²²Na in the p1/2–s1/2–d5/2 shell model with a contact force, spin 3

²²Na is modelled as five protons and five neutrons outside an inert ¹²C core, in the finite basis of the orbits 0p1/2, 1s1/2 and 0d5/2 at ε = 0, 3.1 and 3.9 MeV. They interact only through the contact force −C b³ δ(r₁ − r₂), for oscillator orbitals of length b, with C = 80 MeV. Bound E, the lowest of the 1,377 levels with spin I = 3 and either parity.

Bounds are rounded outwards (lower ones down, upper ones up). Gaps come from the printed numbers, and each set of other percentages is rounded to sum to 100%, counting any unlisted rest.

Diagonal elements of the interaction V, in MeV:
p1/2–p1/2, J = 0, 1: −2.12, −2.12
p1/2–s1/2, J = 0, 1: −2.33, −1.55 (T = 0) and 0, −0.78 (T = 1)
p1/2–d5/2, J = 2, 3: −2.96, −1.69 (T = 0) and 0, −1.27 (T = 1)
s1/2–s1/2, J = 0, 1: −3.25, −3.25
s1/2–d5/2, J = 2, 3: −0.63, −1.59 (T = 0) and −0.95, 0 (T = 1)
d5/2–d5/2, J = 0…5: −4.00, −2.17, −0.91, −1.22, −0.38, −1.90
Between J = 0 pairs in p1/2, s1/2, d5/2, V ≈ [−2.12, −1.16, −2.57; −1.16, −3.25, −1.37; −2.57, −1.37, −4.00].

Average over all determinants of protons (p1/2)² (s1/2)² (d5/2)¹, neutrons (p1/2)² (s1/2)² (d5/2)¹. Pair counts times means of the unrounded V, isospin 0 then 1, are 3·(−2.116) + 3·(−2.116) for p1/2–p1/2, 4·(−1.746) + 12·(−0.582) for p1/2–s1/2, 2·(−2.222) + 6·(−0.741) for p1/2–d5/2, 3·(−3.254) + 3·(−3.254) for s1/2–s1/2, 2·(−1.191) + 6·(−0.397) for s1/2–d5/2 and (7/12)·(−1.714) + (5/12)·(−0.800) for d5/2–d5/2. With Σε = 20.2, this centroid, taken without regard to spin, is −40.98.

H is the sum over 45 pairs of V + (ε₁ + ε₂)/9, whose lowest eigenvalues, with their (J, T), are at least −6.147 (0⁺, 1), −3.725 (1⁺, 0), −2.530 (2⁻, 0), −2.006 (1⁺, 0) and −1.984 (0⁻, 0). So E ≥ 45·(−6.147) ≥ −276.62. By Yang's bound one pair state holds at most 10·12/(2·20) = 3 pairs, so filling the multiplets gives E ≥ 9·(−6.147) + 9·(−3.725) + 15·(−2.530) + 9·(−2.006) + 3·(−1.984) ≥ −150.81.

Minimizing ⟨H⟩ over two-body density matrices that obey necessary conditions gives a lower bound. Coupled to good angular momentum, the matrix has 30 entries, with ⟨I²⟩ = 12 (which fixes the spin only on average). D, Q and G require ⟨O†O⟩ ≥ 0 for O = aa, a†a† and a†a, and T1 and T2 require ⟨O†O + OO†⟩ ≥ 0 for a†a†a† and a†a†a, in blocks labelled by the rank, parity and isospin of O. Where a row's optimum clearly violates a block not yet imposed, one is named.
conditions | blocks, largest size | E ≥ | gap | violated eigenvalue | time
D | 16, 3 | −205.45 | 6177% | G(1⁺, 0): −6.6 | 10 ms
DQ | 32, 3 | −197.07 | 5858% | G(0⁻, 0): −4.0 | 20 ms
DG | 36, 3 | −54.68 | 423% | Q(1⁺, 0): −0.12 | 30 ms
DQG | 52, 3 | −54.02 | 398% | T2(3/2⁺, 1/2): −0.17 | 40 ms
+T1 | 75, 8 | −52.90 | 355% | T2(3/2⁺, 1/2): −0.11 | 70 ms
+T2 | 102, 24 | −49.43 | 223% | – | 0.2 s
From above, diagonalization in the better parity sector (2,623 states, 0.3 s) gives −43.60. So −49.43 ≤ E ≤ −43.60 MeV, with the lower bound from the +T2 row, whose own certificate isn't printed. Gaps to that upper bound are shares of 2.62 MeV, the trial state's gain below the centroid.

In the trial state, the DQG certificate's squares make up its gap of 10.42 MeV (G 79%, D 16%, Q 5%). Of its 20 G blocks, these matter most. Listed, from unrounded values, are the lowest eigenvalue at the DQ optimum, the MeV lost if the block is dropped, its squares' value in the trial state, and the main transitions in its leading square.
block | eigenvalue | loss | value | transitions
(0⁺, 1) | −1.38 | 19 | 0.05 | 51% d5/2→d5/2, 36% p1/2→p1/2, 13% s1/2→s1/2
(1⁺, 1) | −1.97 | 4.5 | 2.51 | 48% s1/2→s1/2, 38% d5/2→d5/2, 14% p1/2→p1/2
(3⁺, 0) | −2.47 | 3.8 | 1.98 | 88% d5/2→d5/2, 10% d5/2→s1/2
(1⁺, 0) | −4.00 | 2.8 | 0.44 | 67% p1/2→p1/2, 31% d5/2→d5/2
(2⁺, 0) | −2.47 | 2.0 | 0.74 | 76% d5/2→s1/2, 22% s1/2→d5/2
(3⁻, 0) | −2.47 | 1.4 | 1.01 | 78% d5/2→p1/2, 22% p1/2→d5/2
(1⁻, 0) | −4.00 | 0.90 | 0.11 | 76% s1/2→p1/2, 24% p1/2→s1/2
(2⁻, 0) | −2.47 | 0.45 | 0.34 | 92% d5/2→p1/2, 8% p1/2→d5/2

The orbits' occupations (uncertified), and the number of pairs in the fullest J = 0 isotriplet:
optimum | p1/2 | s1/2 | d5/2 | pairs
DQ | 2.00 | 2.00 | 6.00 | 29.80
DQG | 3.32 | 2.74 | 3.94 | 3.39
+T1 | 3.50 | 2.76 | 3.74 | 3.59
+T2 | 3.65 | 3.42 | 2.93 | 3.13
diagonalization | 3.75 | 3.55 | 2.70 | 2.91

With ⟨H⟩ ≤ −43.6 added, the last rung proves that the lowest state has, on average, 2.05 to 4.00 nucleons in p1/2, 0.03 to 4.00 in s1/2 and 2.00 to 6.65 in d5/2.